Density-matrix bounds for MgF⁺ as the orbital space grows

The bond length is set to 1.72 Å. H(M) is the Coulomb Hamiltonian of 8 electrons in the 4 highest filled orbitals of restricted Hartree–Fock/cc-pVDZ and the first M − 4 of their MP2 natural virtual orbitals, with 6 inner orbitals (4 a₁, 1 b₁, 1 b₂) kept full. This finite model is defined by its integrals in double precision, and its lower bounds say nothing about the continuum.

Orbitals (C2v labels; outer means beyond the valence shells):
1 (a₁): F 2sσ
2 (a₁): F 2pσ
3 (b₁), 4 (b₂): F 2pπ
5 (a₁): partly outer F pσ
6 (b₁), 7 (b₂): outer F pπ
8 (a₁): outer F sσ
9 (b₁), 10 (b₂): outer F dπ

E(M) is its lowest singlet eigenvalue, in millihartree (mEh) from the Hartree–Fock determinant Φ, at −298.8175 hartree. How tight are the lower bounds at M = 5, 7, 8 and 10, and does a bound for one space hold in the next?

Energy bounds are rounded outwards (lower ones down, upper ones up), and the tabulated MP2, CCSD and CCSD(T) energies towards E. The gaps and percentages that follow come from the printed numbers, and are rounded up where marked ≤.

⟨H⟩ is linear in the one- and two-electron density matrices (the moments), so its minimum under conditions that every state obeys is a lower bound, here certified in interval arithmetic. The minimizing moments are called the optimum. With annihilators a, occupations n = a†a and their total N, ⟨B†B⟩ ≥ 0 for any linear combination B of monomials aa (D), a†a† (Q) or a†a (G). For aaa (T1) or a†aa (T2), the three-electron terms cancel in ⟨B†B + BB†⟩ ≥ 0. The moments are spin-invariant, and obey the sum rules ⟨X(N − 8)⟩ = ⟨XS_z⟩ = 0 for X = 1 or a†a.

The MP2 occupations of orbitals 5 to 10 are 0.025, 0.023, 0.023, 0.0091, 0.0029, 0.0029. Full CI gives the trial states Ψ, which are numerically exact.
M | determinants | totally symmetric singlet functions | distinct moments | E ≤
5 | C(5,4)² = 25 | 8 | 76 | −15.2922
7 | C(7,4)² = 1,225 | 142 | 209 | −98.397
8 | C(8,4)² = 4,900 | 492 | 352 | −134.462
10 | C(10,4)² = 44,100 | 3,588 | 755 | −152.176

Lower bounds, each with its gap over the correlation energy −E(M) and its seconds:
M | DQ | DQG | DQG+T1 | DQG+T1+T2
5 | −15.2923 (≤ 0.00066%, 0.02) | −15.2923 (≤ 0.00066%, 0.05) | −15.2923 (≤ 0.00066%, 0.06) | −15.2923 (≤ 0.00066%, 0.1)
7 | −592 (502%, 0.05) | −100.229 (1.9%, 0.1) | −99.925 (1.6%, 0.1) | −98.621 (0.23%, 0.6)
8 | −1011 (652%, 0.05) | −141.72 (5.4%, 0.1) | −137.60 (2.3%, 0.3) | −134.798 (0.25%, 1.7)
10 | −1135 (646%, 0.3) | −171.76 (13%, 0.5) | −164.87 (8.3%, 1.2) | −152.610 (0.29%, 9.0)
At M = 5 there are only two holes, for which Q is exact.

At M = 7 (moments are uncertified), the DQG optimum violates T1, for example on orbitals 2 [F 2pσ], 3 [F 2pπ] and 6 [outer F pπ]. Take B₁ = a₆↑a₂↓a₂↑ and B₂ = a₆↑a₃↓a₃↑ (braces are anticommutators).
rounded mean of | Ψ | DQG
{B₁†, B₁} = n₂↑n₂↓n₆↑ + (1−n₂↑)(1−n₂↓)(1−n₆↑) = 1 − n₂↑ − n₂↓ − n₆↑ + n₂↑n₂↓ + n₂↑n₆↑ + n₂↓n₆↑ | 0.01035 | 0.01044
{B₂†, B₂} = n₃↑n₃↓n₆↑ + (1−n₃↑)(1−n₃↓)(1−n₆↑) | 0.00032 | 0.00001
{B₁†, B₂} = [n₆↑ + (1−n₆↑)]a†₂↑a†₂↓a₃↓a₃↑ = a†₂↑a†₂↓a₃↓a₃↑ | 0.00105 | 0.00099
In the last column the cross term's size exceeds the Cauchy–Schwarz limit √(0.01044×0.00001) = 0.00032. For B = B₁ − 7B₂, ⟨B†B + BB†⟩ = 0.01044 + 49×0.00001 − 14×0.00099 = −0.00293, against 0.01133 in Ψ. Alone, this 2×2 block gains next to nothing.

At M = 7, the DQG optimum violates T2, for example on orbitals 1 [F 2sσ], 2 [F 2pσ] and 5 [partly outer F pσ]. Take B₁ = a†₂↓a₅↑a₁↑, B₂ = a†₁↓a₅↑a₂↑ and B₃ = a†₁↓a₅↑a₁↑.
rounded mean of | Ψ | DQG
{B₁†, B₁} = n₁↑(1−n₂↓)n₅↑ + (1−n₁↑)n₂↓(1−n₅↑) = n₂↓ − n₁↑n₂↓ + n₁↑n₅↑ − n₂↓n₅↑ | 0.00422 | 0.00400
{B₂†, B₂} = (1−n₁↓)n₂↑n₅↑ + n₁↓(1−n₂↑)(1−n₅↑) | 0.00054 | 0.00072
{B₃†, B₃} = n₁↑(1−n₁↓)n₅↑ + (1−n₁↑)n₁↓(1−n₅↑) | 0.00027 | 0.00039
{B₁†, B₂} = −[n₅↑ + (1−n₅↑)]a†₁↑a†₁↓a₂↓a₂↑ = −a†₁↑a†₁↓a₂↓a₂↑ | −0.00092 | −0.00105
{B₁†, B₃} = −[n₁↑n₅↑ − (1−n₁↑)(1−n₅↑)]a†₁↓a₂↓ = (1 − n₁↑ − n₅↑)a†₁↓a₂↓ | −0.00093 | −0.00116
{B₂†, B₃} = [(1−n₁↓)n₅↑ − n₁↓(1−n₅↑)]a†₂↑a₁↑ = −(n₁↓ − n₅↑)a†₂↑a₁↑ | 0.00008 | −0.00001
For B = B₁ + B₂ + 2B₃, the last column gives ⟨B†B + BB†⟩ = 0.00400 + 0.00072 + 4×0.00039 − 2×0.00105 − 4×0.00116 − 4×0.00001 = −0.00050, against 0.00060 in Ψ. Alone, this 3×3 block gives E ≥ −100.213, closing 0.9% of the gap.

At M = 8, the DQG optimum violates T1, for example on orbitals 3 [F 2pπ], 6 [outer F pπ] and 8 [outer F sσ]. Take B₁ = a₈↓a₈↑a₆↑ and B₂ = a₆↑a₃↓a₃↑.
rounded mean of | Ψ | DQG
{B₁†, B₁} = n₆↑n₈↑n₈↓ + (1−n₆↑)(1−n₈↑)(1−n₈↓) = 1 − n₆↑ − n₈↑ − n₈↓ + n₆↑n₈↑ + n₆↑n₈↓ + n₈↑n₈↓ | 0.9819 | 0.9836
{B₂†, B₂} = n₃↑n₃↓n₆↑ + (1−n₃↑)(1−n₃↓)(1−n₆↑) | 0.0006 | 0.0000
{B₁†, B₂} = [n₆↑ + (1−n₆↑)]a†₈↑a†₈↓a₃↓a₃↑ = a†₈↑a†₈↓a₃↓a₃↑ | −0.0142 | −0.0250
In the last column B₂ has a mean square of about zero, which by Cauchy–Schwarz leaves no room for such a cross term. For B = B₁ + 25B₂, ⟨B†B + BB†⟩ = 0.9836 + 625×0.0000 − 50×0.0250 = −0.2664, against 0.6469 in Ψ. Alone, this 2×2 block gains next to nothing.

At M = 8, the DQG optimum violates T2, for example on orbitals 1 [F 2sσ], 3 [F 2pπ], 6 [outer F pπ] and 8 [outer F sσ]. Take B₁ = a†₁↓a₈↑a₆↑, B₂ = a†₈↓a₆↑a₁↑ and B₃ = a†₈↓a₈↑a₃↑.
rounded mean of | Ψ | DQG
{B₁†, B₁} = (1−n₁↓)n₆↑n₈↑ + n₁↓(1−n₆↑)(1−n₈↑) = n₁↓ − n₁↓n₆↑ − n₁↓n₈↑ + n₆↑n₈↑ | 0.9817 | 0.9824
{B₂†, B₂} = n₁↑n₆↑(1−n₈↓) + (1−n₁↑)(1−n₆↑)n₈↓ | 0.0101 | 0.0084
{B₃†, B₃} = n₃↑n₈↑(1−n₈↓) + (1−n₃↑)(1−n₈↑)n₈↓ | 0.0042 | 0.0041
{B₁†, B₂} = [n₆↑ + (1−n₆↑)]a†₈↑a†₈↓a₁↓a₁↑ = a†₈↑a†₈↓a₁↓a₁↑ | −0.0200 | −0.0015
{B₁†, B₃} = [n₈↑ + (1−n₈↑)]a†₆↑a†₈↓a₃↑a₁↓ = a†₆↑a†₈↓a₃↑a₁↓ | −0.0283 | −0.0361
{B₂†, B₃} = [(1−n₈↓) + n₈↓]a†₁↑a†₆↑a₈↑a₃↑ = a†₁↑a†₆↑a₈↑a₃↑ | 0.0055 | 0.0058
For B = B₁ − 11B₂ + 18B₃, the last column gives ⟨B†B + BB†⟩ = 0.9824 + 121×0.0084 + 324×0.0041 + 22×0.0015 − 36×0.0361 − 396×0.0058 = −0.2362, against 0.8078 in Ψ. Alone, this 3×3 block gives E ≥ −141.65, closing 1.0% of the gap.

The best bounds enclose the fall in E at each step. The last two columns name the first trial state that lies below the smaller space's lower bound.
step | at least | at most | undercuts DQG | undercuts DQ
5 → 7 | −15.2923 − (−98.397) = 83.1047 | −15.2922 − (−98.621) = 83.3288 | M = 7 | M = 7
7 → 8 | −98.621 − (−134.462) = 35.841 | −98.397 − (−134.798) = 36.401 | M = 8 | none here
8 → 10 | −134.798 − (−152.176) = 17.378 | −134.462 − (−152.610) = 18.148 | M = 10 | none here
So a bound does not carry over: the best one for M = 5, 7 or 8 is provably false in the next space.

Floating-point approximations, and the side of E(M) on which the bounds put them:
M | MP2 | CCSD | CCSD(T)
5 | −11.3 above | −15.2922 undecided | −15.2922 undecided
7 | −99.26 below | −97.41 above | −98.06 above
8 | −137.6 below | −133.10 above | −133.96 above
10 | −153.39 below | −150.66 above | −151.64 above
With all 22 virtual orbitals, MP2 gives −210.0.